Which operators carry a lower bound: one N=N bond and one lone pair of the molecule C=C(O)N=N

The molecule C₂H₄N₂O (SMILES C=C(O)N=N, with its heavy atoms numbered from the left). Bond lengths in Å: N4–N5 1.22. We keep 6 electrons in 5 atom-centred combinations of RHF/6-31G orbitals, and freeze the other 32. They are 1 = sp(N4→N5), 2 = sp(N5→N4), 3 = sp(N4), 4 = p(N4), 5 = p(N5).

Let a_p and b_p remove an up and a down electron from orbital p, and E_pq = a_p†a_q + b_p†b_q. Then H = Σ h_pq E_pq + ½ Σ (pq|rs) (E_pq E_rs − δ_qr E_ps) is defined by these rounded integrals, with h_pq = h_qp and (pq|rs) = (qp|rs) = (rs|pq). Any others are set to zero. That can drop small repulsion integrals, apart from their mean field, which we add to h. With that and the rounding, this H is only a model of the active space. Energies are in millihartree.
h11 = −3737, h22 = −3203, h33 = −3300, h44 = −3258, h55 = −2665, h12 = −746, h13 = −169, h14 = 1, h15 = −2, h23 = −50, h24 = −1, h25 = 2, h34 = −6, h35 = −4, h45 = −118
(11|11) = 995, (11|22) = 614, (11|33) = 660, (11|44) = 735, (11|55) = 452, (22|22) = 974, (22|33) = 407, (22|44) = 450, (22|55) = 718, (33|33) = 770, (33|44) = 640, (33|55) = 329, (44|44) = 723, (44|55) = 367, (55|55) = 705
(12|12) = 17, (13|13) = 52, (14|14) = 82, (15|15) = 3, (23|23) = 11, (24|24) = 3, (25|25) = 75, (34|34) = 74, (35|35) = 2, (45|45) = 5
(11|12) = 25, (11|13) = 30, (11|23) = −2, (11|34) = 2, (11|45) = −12, (22|12) = 24, (22|13) = 24, (22|23) = −53, (22|45) = −10, (33|12) = −8, (33|13) = 20, (33|23) = 31, (33|34) = 2, (33|45) = −17, (44|12) = 2, (44|13) = 17, (44|23) = 15, (44|34) = 2, (44|45) = −16, (55|13) = 18, (55|23) = −36, (55|45) = −14
(12|13) = 5, (12|23) = −4, (12|45) = 6, (13|23) = −4, (14|15) = 5, (14|24) = 5, (14|25) = 22, (14|34) = 40, (14|35) = −3, (15|24) = 3, (15|25) = 4, (15|34) = 2, (24|25) = 6, (24|34) = 7, (25|34) = 9, (25|35) = −7, (34|35) = −5

E₀ is the lowest energy of this finite-basis H for 6 electrons with total spin 0. ⟨H⟩ is linear in the moments γ_pq = ⟨E_pq⟩ and Γ(pq|rs) = ⟨E_pq E_rs⟩ − δ_qr γ_ps, the spin-free one- and two-electron reduced density matrices (RDMs). As H is real, we can take the state to be real, with γ_pq = γ_qp and Γ(pq|rs) = Γ(rs|pq) = Γ(qp|sr). Minimizing ⟨H⟩ over all values of the moments that meet a chosen set of necessary conditions is a semidefinite program, and gives a lower bound (the variational 2-RDM method, or bootstrap).

Our operators are the excitations E_pq, the triplet excitations M_pq = √6 b_p†a_q, the singlet pairs S_pq = b_q a_p + b_p a_q, the triplet pairs T_pq = √6 a_q a_p, the hole pairs S† and T†, and c_p = √2 a_p and c†. The square roots only clear fractions. Averaging a state over all directions of its spin leaves γ and Γ unchanged, so we always do so, for trial states too. Then γ and Γ determine the averages of our operators' products. Normal ordering gives
⟨E_pq†E_rs⟩ = δ_pr γ_qs + Γ(qp|rs)
⟨M_pq†M_rs⟩ = 3δ_pr γ_qs − Γ(qp|rs) − 2Γ(qs|rp)
⟨S_pq†S_rs⟩ = Γ(pr|qs) + Γ(ps|qr)
⟨T_pq†T_rs⟩ = Γ(pr|qs) − Γ(ps|qr)
For holes, add 2δ_pq w_rs + 2δ_rs w_pq − δ_ps w_rq − δ_rq w_ps to each Γ(pq|rs), where w = δ − γ.

The N-representability conditions that we impose are:
- Sum rules, two for the number of electrons and one for the total spin: Σ γ_pp = 6, Σ_r Γ(pq|rr) = 5γ_pq and Σ_r Γ(pr|rq) = −γ_pq.
- Box bounds: 0 ≤ γ_pp ≤ 2, 0 ≤ Γ(pp|qq) ≤ 4, and any other γ is within ±1 and Γ within ±2.
- ⟨A†A⟩ ≥ 0 for each single operator A above.
- The square O†O has ⟨O†O⟩ ≥ 0 for every real combination O of the operators in a chosen basis, so that their moment matrix ⟨A†B⟩ is positive semidefinite. It has a block for each type of operator, and the constant 1 counts as type E. Complete blocks give the P (S, T), Q (S†, T†) and G (E, M) conditions.

This H is small enough to diagonalize, so we do that first. To make a trial state, we take the main kets of the exact lowest state, and optimize and round their amplitudes. This trial state, which we don't normalize, gives an upper bound. In its kets, pq creates the singlet pair a_p†b_q† + a_q†b_p†, and pp creates a_p†b_p†.
ψ = 100|12 33 45⟩ + 87|11 33 45⟩ + 83|22 33 45⟩ + 73|11 33 55⟩ + 72|22 33 44⟩ + 66|12 33 44⟩ + 64|12 33 55⟩ + 48|11 33 44⟩ + 43|22 33 55⟩ − 7|11 44 55⟩ + 7|14 25 33⟩ − 6|12 44 55⟩ − 4|11 22 33⟩ − 4|22 44 55⟩ − 3|11 23 44⟩ + 3|11 23 55⟩ − 3|13 22 55⟩ − 3|33 44 55⟩ − 2|11 22 45⟩ + 2|13 22 44⟩ − 2|13 22 45⟩
Its energy is U ≈ −13048.416, and its correlation energy, counted from the determinant of its most occupied natural orbitals, is 71. The orbitals hold 1.02, 0.98, 2.00, 1.01 and 0.99 electrons. By the gap we mean U minus the lower bound, and by a gain or loss a rise or fall of the lower bound. We also use E₀ to judge our progress and decide when to stop.

We start with all 111 operators in the basis. The bound is then −13050.938, and the gap is 2.522. Adding the T1 and T2 conditions as well, ⟨O†O + OO†⟩ ≥ 0 for every cubic O, would leave 0.381. The question is which of our operators the bound needs, if we let the gap grow to a limit of about 22. Choices are made before rounding, and ties or very near ties are broken arbitrarily. Gains, losses and computed bounds follow from the rounded gaps, so a very small gain or loss shows as zero. Moments, matrix entries, weights and other diagnostics are each rounded from unrounded values, so they can disagree in the last digits, or show as zero when small. Numbers are computed in floating point unless they are called proved. Proved bounds are rounded outwards, and the windows between them come from the printed numbers, as do percentages. By the minimizer we mean the optimal moments, taken near their analytic centre if they aren't unique.

Leaving aside the smallest blocks:
block | operators | gap without it | gap with no other block
E | 26 | 128.6 | 73.3
M | 25 | 4.83 | 219.4
S | 15 | 3.73 | 1545
S† | 15 | 7.00 | 1026
T | 10 | 2.522 | 2870
T† | 10 | 3.38 | 2777

The dual solution is a certificate: it writes ⟨H⟩ as the bound plus nonnegative terms, such as weighted squares. A term's slack is its value in ψ, so the slacks add up to the gap and show where the bound, or ψ, falls short. In a tight certificate, an operator's square can therefore have a large weight only if the operator nearly annihilates ψ. A certificate's split into squares isn't unique, so squares that we quote in different places can come from different splits.

These are some of the certificate's main squares:
weight | operator | slack
305 | E22 + 0.65 E12 − 0.59 E21 − 0.87 + … | 0.36
176 | E41 − 0.6 E42 − 0.31 E25 + 0.31 E52 + … | 0.26
137 | M11 + 0.72 M44 + 0.43 M55 + 0.4 M22 + … | 0.15
120 | E52 − 0.67 E51 − 0.48 E14 − 0.36 E24 + … | 0.25
110 | E11 − 0.45 E12 + 0.45 E21 − 0.55 + … | 0.12
75 | S12 − 0.59 S22 − 0.55 S11 + 0.22 S45 + … | 0.11
71 | E55 − 0.84 E44 + 0.64 E45 − 0.62 E54 + … | 0.42
54 | S12† + 0.59 S11† + 0.55 S22† + 0.32 S45† + … | 0.01
14 | M22 + 0.6 M55 + 0.59 M12 − 0.58 M21 + … | 0.02
The operator E22 − E21 takes an electron from the antibonding combination of sp(N5→N4) and sp(N4→N5), φ2 − φ1 (where φ_p is orbital p), which holds only 0.017 electrons. So its square averages to only 0.050 in ψ, against 1.4 for E22 alone.
The operator E41 − E42 takes an electron from the antibonding combination of sp(N4→N5) and sp(N5→N4), φ1 − φ2, which holds only 0.017 electrons. So its square averages to only 0.021 in ψ, against 0.50 for E41 alone.
The sum M11 + M22 is √6 times the spin-lowering operator of sp(N4→N5) and sp(N5→N4) together, whose spins largely cancel: its square averages to 0.014 in ψ, against 1.7 for M11 alone.

We first remove the whole of blocks T, c and c†, which leaves a gap of 2.522. We then try removing each operator in turn, and drop E33, M14, M15, M24, M25, M31, M33, M34, M35, M41, M42, M43, M51, M52, M53, S13, S14, S15, S24, S25, S34, S35, S35†, T13†, T15†, T23†, T25† and T35†, which add little. That leaves a gap of 2.596. From here we remove one operator at a time. Removing an operator is like adding an infinite ε to its diagonal entry in the moment matrix. As ε grows, the bound falls at the rate Z, the operator's diagonal entry in the certificate's Gram matrix. But Z shrinks as other operators take over, at first over the range r = −Z/(dZ/dε). So Zr is a rough guide to the loss. It is usually too low, and far too low if the others can't take over fully. One extra solve gives Z and r for every operator, from the interior-point solver's Hessian on the central path at a barrier weight of gap/200. The first time, we try every removal by solving again. After that we try the four with the least Zr, five at random, and those that lost least when last tried. We take the one that loses least, and the tables show it with a random sample of the others that we tried.

Next we remove these, with the gap after each: M32 → 2.625; M22 → 2.649; M13 → 2.679; M55 → 2.708; M23 → 2.744; E23 → 2.787; S23 → 2.895; the constant → 3.05.

With 55 operators left, the gap is 3.05. We try 13 removals, and show 7.
operator | Z | r | Zr | loss
E32 | 114 | 0.023 | 2.6 | 1.22
E44 | 111 | 0.043 | 4.8 | 8.17
S11 | 18 | 0.038 | 0.68 | 1.12
S13† | 120 | 0.019 | 2.3 | 1.89
S34† | 132 | 0.0027 | 0.36 | 0.23
T24† | 3.7 | 0.059 | 0.22 | 0.36
T34† | 107 | 0.012 | 1.3 | 0.44
We remove S34†, which puts a singlet pair into sp(N4) and p(N4).
The new minimizer has Γ(33|34) = −0.023 (0.000 in ψ; coefficient 4 in ⟨H⟩, counting every term with this moment). For A = S34† and B = S33†,
⟨A†A⟩ = 2 − γ33 − γ44 + Γ(33|44) + Γ(34|43) = 0
⟨A†B⟩ = −2γ34 + 2Γ(33|34) = −0.018, ⟨B†B⟩ = 4 − 4γ33 + 2Γ(33|33) = 0.010
So O = A + 0.8B has ⟨O†O⟩ = −0.022, against 0.0043 in ψ.

Next we remove S24†, which leaves a gap of 3.59.

With 53 operators left, the gap is 3.59. We try 9 removals, and show 5.
operator | Z | r | Zr | loss
E13 | 0.88 | 1.5 | 1.3 | 2.90
E35 | 5.6 | 0.0073 | 0.041 | 0.44
S55 | 3.8 | 0.056 | 0.21 | 0.86
S25† | 33 | 0.030 | 1.0 | 1.02
S44† | 8.6 | 0.038 | 0.33 | 3.50
We remove E35, which moves an electron from p(N5) to sp(N4).
The new minimizer has Γ(35|45) = 0.23 (0.00 in ψ; coefficient 0 in ⟨H⟩), γ44 = 1.01, γ45 = 0.91, γ55 = 1.00, Γ(35|53) = −0.99, Γ(35|55) = −0.06, Γ(45|54) = 0.68, Γ(45|55) = 0.45 and Γ(55|55) = 0.31. For O = E35 − 0.5 E54 + 0.5 E55,
⟨O†O⟩ = [γ55 + Γ(35|53)] + 0.25[γ44 + Γ(45|54)] + 0.25[γ55 + Γ(55|55)] − Γ(35|45) + Γ(35|55) − 0.5[γ45 + Γ(45|55)] = 0.01 + 0.42 + 0.33 − 0.23 − 0.06 − 0.68 = −0.21, against 0.063 in ψ.

With 52 operators left, the gap is 4.03. We try 13 removals, and show 6.
operator | Z | r | Zr | loss
E31 | 24 | 0.010 | 0.24 | 6.32
E53 | 2.5 | 0.18 | 0.45 | 12.78
S33 | 0.12 | 2.7 | 0.32 | 0.53
S45 | 4.0 | 0.082 | 0.33 | 0.87
S55 | 3.3 | 0.073 | 0.24 | 0.82
S14† | 5.3 | 0.16 | 0.85 | 1.09
We remove S33, which takes a singlet pair from sp(N4).
The new minimizer has Γ(12|12) = 0.422 (0.429 in ψ; coefficient 17 in ⟨H⟩) and Γ(22|22) = 0.415 (0.426 in ψ). For A = S12, B = S22, C = S11 and D = S33,
⟨A†A⟩ = Γ(11|22) + Γ(12|21) = 1.1223
⟨A†B⟩ = 2Γ(12|22) = 0.9562, ⟨B†B⟩ = 2Γ(22|22) = 0.8292
⟨A†C⟩ = 2Γ(11|12) = 1.0069, ⟨B†C⟩ = 2Γ(12|12) = 0.8438, ⟨C†C⟩ = 2Γ(11|11) = 0.923
⟨A†D⟩ = 2Γ(13|23) = 0.079, ⟨B†D⟩ = 2Γ(23|23) = −0.069, ⟨C†D⟩ = 2Γ(13|13) = −0.067, ⟨D†D⟩ = 2Γ(33|33) = 3.98
So O = A − 0.6B − 0.53C − 0.04D has ⟨O†O⟩ = −0.0041, against 0.0058 in ψ.

With 51 operators left, the gap is 4.56. We try 9 removals, and show 5.
operator | Z | r | Zr | loss
E44 | 88 | 0.056 | 4.9 | 11.47
M44 | 14 | 0.14 | 2.0 | 2.43
S44 | 1.8 | 0.087 | 0.16 | 0.45
S45 | 3.0 | 0.086 | 0.26 | 0.69
S55 | 2.7 | 0.077 | 0.21 | 0.68
We remove S44, which takes a singlet pair from p(N4).
The new minimizer has Γ(14|24) = 0.012 (0.001 in ψ; coefficient 10 in ⟨H⟩) and Γ(14|14) = −0.016 (−0.010 in ψ; coefficient 82 in ⟨H⟩). For A = S11, B = S12, C = S44 and D = S45,
⟨A†A⟩ = 2Γ(11|11) = 0.922
⟨A†B⟩ = 2Γ(11|12) = 1.007, ⟨B†B⟩ = Γ(11|22) + Γ(12|21) = 1.123
⟨A†C⟩ = 2Γ(14|14) = −0.033, ⟨B†C⟩ = 2Γ(14|24) = 0.025, ⟨C†C⟩ = 2Γ(44|44) = 0.648
⟨A†D⟩ = 2Γ(14|15) = 0.001, ⟨B†D⟩ = Γ(14|25) + Γ(15|24) = 0.030, ⟨C†D⟩ = 2Γ(44|45) = 0.923, ⟨D†D⟩ = Γ(44|55) + Γ(45|54) = 1.373
So O = A − 0.9B + 0.9C − 0.6D has ⟨O†O⟩ = −0.027, against 0.030 in ψ.

With 50 operators left, the gap is 5.01. We try 8 removals.
operator | Z | r | Zr | loss
E25 | 22 | 0.0074 | 0.16 | 2.47
M45 | 10 | 0.16 | 1.6 | 2.72
S11 | 19 | 0.038 | 0.72 | 1.00
S45 | 1.0 | 0.087 | 0.087 | 0.26
S55 | 3.1 | 0.056 | 0.17 | 0.69
S25† | 32 | 0.032 | 1.0 | 1.11
S45† | 6.6 | 0.082 | 0.54 | 1.28
T45† | 42 | 0.0075 | 0.32 | 0.62
We remove S45, which takes a singlet pair from p(N4) and p(N5).
The new minimizer has Γ(25|25) = −0.018 (−0.010 in ψ; coefficient 75 in ⟨H⟩) and Γ(22|22) = 0.415 (0.426 in ψ). For A = S22, B = S55, C = S12 and D = S45,
⟨A†A⟩ = 2Γ(22|22) = 0.8298
⟨A†B⟩ = 2Γ(25|25) = −0.0365, ⟨B†B⟩ = 2Γ(55|55) = 0.6238
⟨A†C⟩ = 2Γ(12|22) = 0.9553, ⟨B†C⟩ = 2Γ(15|25) = 0.0111, ⟨C†C⟩ = Γ(11|22) + Γ(12|21) = 1.1231
⟨A†D⟩ = 2Γ(24|25) = 0.0000, ⟨B†D⟩ = 2Γ(45|55) = 0.9058, ⟨C†D⟩ = Γ(14|25) + Γ(15|24) = 0.0374, ⟨D†D⟩ = Γ(44|55) + Γ(45|54) = 1.372
So O = A + 0.85B − 0.84C − 0.54D has ⟨O†O⟩ = −0.0074, against 0.029 in ψ.

With 49 operators left, the gap is 5.27. We try 10 removals, and show 7.
operator | Z | r | Zr | loss
E14 | 127 | 0.036 | 4.6 | 20.07
E25 | 22 | 0.0073 | 0.16 | 2.72
S11 | 20 | 0.040 | 0.80 | 1.09
S22 | 27 | 0.048 | 1.3 | 1.26
S55† | 3.7 | 0.077 | 0.28 | 5.16
T12† | 92 | 0.0018 | 0.17 | 0.35
T45† | 35 | 0.0037 | 0.13 | 0.37
We remove T12†, which puts a triplet pair into sp(N4→N5) and sp(N5→N4).
The new minimizer has Γ(15|24) = 0.034 (0.016 in ψ; coefficient 6 in ⟨H⟩). For A = T12† and B = T45†,
⟨A†A⟩ = 6 − 3γ11 − 3γ22 + Γ(11|22) − Γ(12|21) = 0
⟨A†B⟩ = Γ(14|25) − Γ(15|24) = −0.0066, ⟨B†B⟩ = 6 − 3γ44 − 3γ55 + Γ(44|55) − Γ(45|54) = 0.000
So O = A + B has ⟨O†O⟩ = −0.013, against 0.0015 in ψ.

Next we remove T45†, which leaves a gap of 5.65.

With 47 operators left, the gap is 5.65. We try 10 removals, and show 7.
operator | Z | r | Zr | loss
E15 | 18 | 0.019 | 0.34 | 1.92
E25 | 29 | 0.0060 | 0.17 | 3.61
S22 | 26 | 0.042 | 1.1 | 1.00
S55 | 0.48 | 0.67 | 0.32 | 0.53
S23† | 18 | 0.027 | 0.49 | 10.72
S25† | 34 | 0.029 | 1.0 | 1.07
T24† | 8.9 | 0.14 | 1.2 | 3.39
We remove S55, which takes a singlet pair from p(N5).
The new minimizer has Γ(12|12) = 0.420 (0.429 in ψ; coefficient 17 in ⟨H⟩) and Γ(22|22) = 0.412 (0.426 in ψ). For A = S12, B = S22, C = S11 and D = S55,
⟨A†A⟩ = Γ(11|22) + Γ(12|21) = 1.126
⟨A†B⟩ = 2Γ(12|22) = 0.9553, ⟨B†B⟩ = 2Γ(22|22) = 0.823
⟨A†C⟩ = 2Γ(11|12) = 1.008, ⟨B†C⟩ = 2Γ(12|12) = 0.840, ⟨C†C⟩ = 2Γ(11|11) = 0.921
⟨A†D⟩ = 2Γ(15|25) = 0.030, ⟨B†D⟩ = 2Γ(25|25) = −0.069, ⟨C†D⟩ = 2Γ(15|15) = −0.054, ⟨D†D⟩ = 2Γ(55|55) = 0.63
So O = A − 0.6B − 0.5C − 0.16D has ⟨O†O⟩ = −0.013, against 0.012 in ψ.

Next we remove these, with the gap after each: S12 → 6.65; S11 → 6.65; S22 → 6.65; S45† → 7.66.

With 42 operators left, the gap is 7.66. We try 15 removals, and show 7.
operator | Z | r | Zr | loss
E11 | 277 | 0.16 | 44 | 119.7
E25 | 41 | 0.0084 | 0.34 | 5.80
M12 | 18 | 0.069 | 1.2 | 2.89
M21 | 26 | 0.057 | 1.5 | 2.49
S14† | 4.9 | 0.12 | 0.59 | 1.28
S25† | 52 | 0.034 | 1.8 | 1.72
T14† | 8.0 | 0.12 | 1.0 | 3.14
We remove S14†, which puts a singlet pair into sp(N4→N5) and p(N4).
The new minimizer has Γ(11|35) = 0.10 (0.00 in ψ; coefficient 0 in ⟨H⟩) and γ34 = −0.028 (0.000 in ψ; coefficient −12 in ⟨H⟩). For A = S13†, B = S14† and C = S15†,
⟨A†A⟩ = 2 − γ11 − γ33 + Γ(11|33) + Γ(13|31) = 0.004
⟨A†B⟩ = −γ34 + Γ(11|34) + Γ(13|41) = 0.075, ⟨B†B⟩ = 2 − γ11 − γ44 + Γ(11|44) + Γ(14|41) = 0.42
⟨A†C⟩ = −γ35 + Γ(11|35) + Γ(13|51) = −0.008, ⟨B†C⟩ = −γ45 + Γ(11|45) + Γ(14|51) = −0.45, ⟨C†C⟩ = 2 − γ11 − γ55 + Γ(11|55) + Γ(15|51) = 0.55
So O = A − 0.6B − 0.4C has ⟨O†O⟩ = −0.056, against 0.025 in ψ.

Next we remove S15†, which leaves a gap of 9.66.

With 40 operators left, the gap is 9.66. We try 11 removals, and show 8.
operator | Z | r | Zr | loss
E31 | 12 | 0.031 | 0.37 | 6.38
E43 | 2.9 | 0.31 | 0.90 | 3.42
E52 | 146 | 0.11 | 16 | 35.3
M11 | 86 | 0.088 | 7.6 | 15.02
M45 | 21 | 0.86 | 18 | 31.1
S25† | 0.32 | 0.55 | 0.18 | 0.79
T14† | 5.1 | 0.15 | 0.77 | 3.40
T24† | 6.1 | 0.20 | 1.2 | 5.66
We remove S25†, which puts a singlet pair into sp(N5→N4) and p(N5).
The new minimizer has Γ(12|35) = 0.34 (0.00 in ψ; coefficient 0 in ⟨H⟩). For A = S13† and B = S25†,
⟨A†A⟩ = 2 − γ11 − γ33 + Γ(11|33) + Γ(13|31) = 0.01
⟨A†B⟩ = Γ(12|35) + Γ(15|32) = 0.31, ⟨B†B⟩ = 2 − γ22 − γ55 + Γ(22|55) + Γ(25|52) = 0.43
So O = A − 0.5B has ⟨O†O⟩ = −0.19, against 0.11 in ψ.

Next we remove T14†, which leaves a gap of 13.65.

With 38 operators left, the gap is 13.65. We try 12 removals, and show 7.
operator | Z | r | Zr | loss
E13 | 0.92 | 1.3 | 1.2 | 4.01
E32 | 71 | 0.15 | 11 | 33.8
E34 | 27 | 0.24 | 6.5 | 66.1
E53 | 4.6 | 0.43 | 2.0 | 43.8
E55 | 140 | 0.30 | 42 | 263.4
M12 | 18 | 0.070 | 1.3 | 3.78
S44† | 6.4 | 0.27 | 1.7 | 19.7
We remove M12, which moves an electron from sp(N5→N4) to sp(N4→N5) and flips its spin. That makes M21 matter more: its loss rises from 12.21 to 19.9.
The new minimizer has Γ(12|12) = 0.39 (0.43 in ψ; coefficient 17 in ⟨H⟩) and Γ(11|22) = 0.582 (0.557 in ψ). For A = M11, B = M12 and C = M21,
⟨A†A⟩ = 3γ11 − 3Γ(11|11) = 1.675
⟨A†B⟩ = 3γ12 − 3Γ(11|12) = 1.419, ⟨B†B⟩ = 3γ22 − 2Γ(11|22) − Γ(12|21) = 1.21
⟨A†C⟩ = −3Γ(11|12) = −1.497, ⟨B†C⟩ = −3Γ(12|12) = −1.16, ⟨C†C⟩ = 3γ11 − 2Γ(11|22) − Γ(12|21) = 1.37
So O = A − 0.6B + 0.5C has ⟨O†O⟩ = −0.051, against 0.0089 in ψ.

Next we remove these, with the gap after each: T24† → 19.89; T34† → 19.89.

Every removal that we try now would take the gap past our limit, so we stop. A check of all the removals shows that the cheapest, of S55†, would raise it to 26.18. We end with these 35 operators, for which the bound is −13068.31 and the gap is 19.89:
Block E: all but the constant, E23, E33 and E35
Block M: M11, M21, M44, M45, M54
Block S†: S11†, S12†, S13†, S22†, S23†, S33†, S44†, S55†

Losses don't add. Two operators that can stand in for each other lose more together than the sum, and two that need each other lose less. We try a random 40 of the 426 pairs that share an orbital or a block. These are the three that lose most relative to the sum, the two that lose least, and three more at random:
A | B | without A | without B | without both
E11 | E21 | 202.7 | 181.3 | 283
E15 | E51 | 25.4 | 56.2 | 108.6
E25 | S22† | 22.0 | 144.8 | 296
E31 | E45 | 15.9 | 37.6 | 58.1
E42 | M21 | 19.7 | 21.1 | 31.4
E42 | S12† | 19.7 | 101.4 | 180.0
E53 | S23† | 43.7 | 41.1 | 170.1
S13† | S23† | 54.5 | 41.1 | 172.6

The sum-of-squares certificate for the conditions that we chose, rounded to rational numbers and verified in exact arithmetic, proves E₀ ≥ −13068.31. These are some of its main squares:
weight | operator | slack
220 | E22 − 0.94 E21 − 0.5 E32 − 0.42 E11 + … | 4.4
155 | E14 + 0.61 E24 + 0.24 E41 + 0.22 E34 + … | 1.7
153 | E52 − 0.6 E51 + 0.27 E41 + 0.23 E25 + … | 1.0
148 | E11 − 0.72 E55 − 0.5 E12 + 0.25 E21 + … | 1.2
100 | S12† + 0.71 S22† − 0.64 S13† + 0.51 S11† + … | 1.0
60 | M21 + 0.85 M11 − 0.56 M45 + 0.56 M44 + … | 2.0
The operator E21 − E22 takes an electron from the antibonding combination of sp(N4→N5) and sp(N5→N4), φ1 − φ2, which holds only 0.017 electrons. So its square averages to only 0.050 in ψ, against 1.6 for E21 alone.

With the trial state, we have proved −13068.31 ≤ E₀ ≤ −13048.41, a window of 19.90, or 28% of ψ's correlation energy. Our earlier diagonalization gave E₀ ≈ −13048.76, so the lower bound is off by 19.55 and the upper by 0.35.